20 free fermions in a polyomino of 16 squares

A B C · ·
D E F G ·
H I J K ·
L M N O P

A to P are unit squares. Spinless fermions fill the lowest 20 levels λₙ of the continuum −∇² in their union, which has hard walls. Bound each level and the total energy. How sharp is Yang's inequality?

Bounds are rounded outwards (lower ones down, upper ones up). Gaps and percentages come from the printed bounds.

With area 16, the Li–Yau bound on the sum is 2π×20²/16 ≥ 157.0. Cutting the region into rectangles, and freeing each side that isn't entirely wall, lowers every level. A rectangle's levels are π² times the sum of (half-waves/length)² along x and y:

piece | size | hard on | levels/π²
ABCDEFHIJLMN | 3×4 | left, bottom, top | (1/6)² + (1/4)² = 13/144; (1/6)² + (1/2)² = 5/18; (1/2)² + (1/4)² = 5/16; (1/2)² + (1/2)² = 1/2; (1/6)² + (3/4)² = 85/144; (5/6)² + (1/4)² = 109/144; (1/2)² + (3/4)² = 13/16; (5/6)² + (1/2)² = 17/18; (1/6)² + 1 = 37/36; (1/2)² + 1 = 5/4; (5/6)² + (3/4)² = 181/144; (7/6)² + (1/4)² = 205/144; (1/6)² + (5/4)² = 229/144; (7/6)² + (1/2)² = 29/18; (5/6)² + 1 = 61/36; (1/2)² + (5/4)² = 29/16; too high: (7/6)² + (3/4)² = 277/144
GK | 1×2 | right, top | (1/2)² + (1/4)² = 5/16; (1/2)² + (3/4)² = 13/16; (1/2)² + (5/4)² = 29/16; too high: (3/2)² + (1/4)² = 37/16
OP | 2×1 | right, bottom | (1/4)² + (1/2)² = 5/16; (3/4)² + (1/2)² = 13/16; (5/4)² + (1/2)² = 29/16; too high: (1/4)² + (3/2)² = 37/16

Hard partitions raise every level:

piece | size | levels/π²
ABCDEFHIJLMN | 3×4 | (1/3)² + (1/4)² = 25/144; (1/3)² + (1/2)² = 13/36; (2/3)² + (1/4)² = 73/144; (1/3)² + (3/4)² = 97/144; (2/3)² + (1/2)² = 25/36; (2/3)² + (3/4)² = 145/144; 1 + (1/4)² = 17/16; (1/3)² + 1 = 10/9; 1 + (1/2)² = 5/4; (2/3)² + 1 = 13/9; 1 + (3/4)² = 25/16; (1/3)² + (5/4)² = 241/144; (4/3)² + (1/4)² = 265/144; 1 + 1 = 2; (2/3)² + (5/4)² = 289/144; (4/3)² + (1/2)² = 73/36; too high: (4/3)² + (3/4)² = 337/144
GK | 1×2 | 1 + (1/2)² = 5/4; 1 + 1 = 2; too high: 1 + (3/2)² = 13/4
OP | 2×1 | (1/2)² + 1 = 5/4; 1 + 1 = 2; too high: (3/2)² + 1 = 13/4

Crouzeix–Raviart levels μₙ on triangles of diameter at most h give 1/λₙ ≤ 1/μₙ + (0.1893h)² (Liu). This proves λ₂₃ ≥ 22.5, which lets the Lehmann–Goerisch method turn 22 piecewise polynomial Ritz functions into lower bounds. Level by level, there are four lower bounds and two upper ones:

n | ≥ cut | ≥ enclosing 5×4 box | ≥ Liu | ≥ Lehmann | ≤ Ritz | ≤ partitioned
1 | 0.89 | 1.01 | 1.34 | 1.34706 | 1.34707 | 1.72
2 | 2.74 | 2.19 | 3.05 | 3.06382 | 3.06383 | 3.57
3 | 3.08 | 2.86 | 3.55 | 3.57566 | 3.57567 | 5.01
4 | 3.08 | 4.04 | 5.35 | 5.38902 | 5.38904 | 6.65
5 | 3.08 | 4.16 | 6.22 | 6.26074 | 6.26075 | 6.86
6 | 4.93 | 5.94 | 6.73 | 6.77921 | 6.77922 | 9.94
7 | 5.82 | 6.02 | 7.75 | 7.82563 | 7.82565 | 10.49
8 | 7.47 | 6.93 | 9.74 | 9.85238 | 9.85242 | 10.97
9 | 8.01 | 7.13 | 10.38 | 10.48615 | 10.48620 | 12.34
10 | 8.01 | 8.78 | 10.60 | 10.70077 | 10.70081 | 12.34
11 | 8.01 | 9.10 | 11.15 | 11.28599 | 11.28605 | 12.34
12 | 9.32 | 10.26 | 12.70 | 12.85285 | 12.85291 | 14.26
13 | 10.14 | 10.48 | 13.53 | 13.71508 | 13.71515 | 15.43
14 | 12.33 | 11.44 | 14.72 | 14.93990 | 14.94000 | 16.52
15 | 12.40 | 11.86 | 15.65 | 15.87630 | 15.87658 | 18.17
16 | 14.05 | 12.33 | 16.10 | 16.30812 | 16.30868 | 19.74
17 | 15.69 | 13.42 | 16.55 | 16.78792 | 16.78830 | 19.74
18 | 15.90 | 14.82 | 18.09 | 18.41078 | 18.41180 | 19.74
19 | 16.72 | 15.42 | 18.74 | 19.05325 | 19.05444 | 19.81
20 | 17.88 | 15.81 | 19.35 | 19.73916 | 19.73922 | 20.02

Below, bracketing sums the cut and partitioned columns, and the finer Liu row and the last row sum theirs. The other rows are separate runs. Rows with a polynomial degree use Lehmann–Goerisch and Ritz, on meshes that are plain or graded towards the re-entrant corners. Liu's totals are compared with the last upper bound.

method | size | total ≥ | total ≤ | gap/upper | time
bracketing | 3 and 3 pieces | 179 | 256 | 30% | –
Liu, h = 0.50 | 366 edges | 186.6 | – | 17% | 70 ms
Liu, h = 0.13 | 6072 edges | 221.2 | – | 1.4% | 0.8 s
degree 2 | 111 functions | no bound, as Ritz value 22 is 24.39 | 239.2 | – | 6 ms
degree 3 | 262 functions | 212 | 226 | 6.2% | 20 ms
degree 3, graded | 466 functions | 217.0 | 225.0 | 3.6% | 40 ms
degree 5, graded | 1916 functions | 224.2497 | 224.2538 | 0.0018% | 0.1 s

In the plane, Yang's second inequality limits each level to three times the mean of those before it. For n = 2 to 20, the Ritz values make that at most 4.05, 6.62, 7.99, 10.1, 11.8, 13.3, 14.7, 16.6, 18.2, 19.6, 20.9, 22.4, 23.9, 25.4, 26.8, 28.2, 29.5, 31.0, 32.3. It comes closest at n = 2, where Lehmann's bound is 76% of the limit.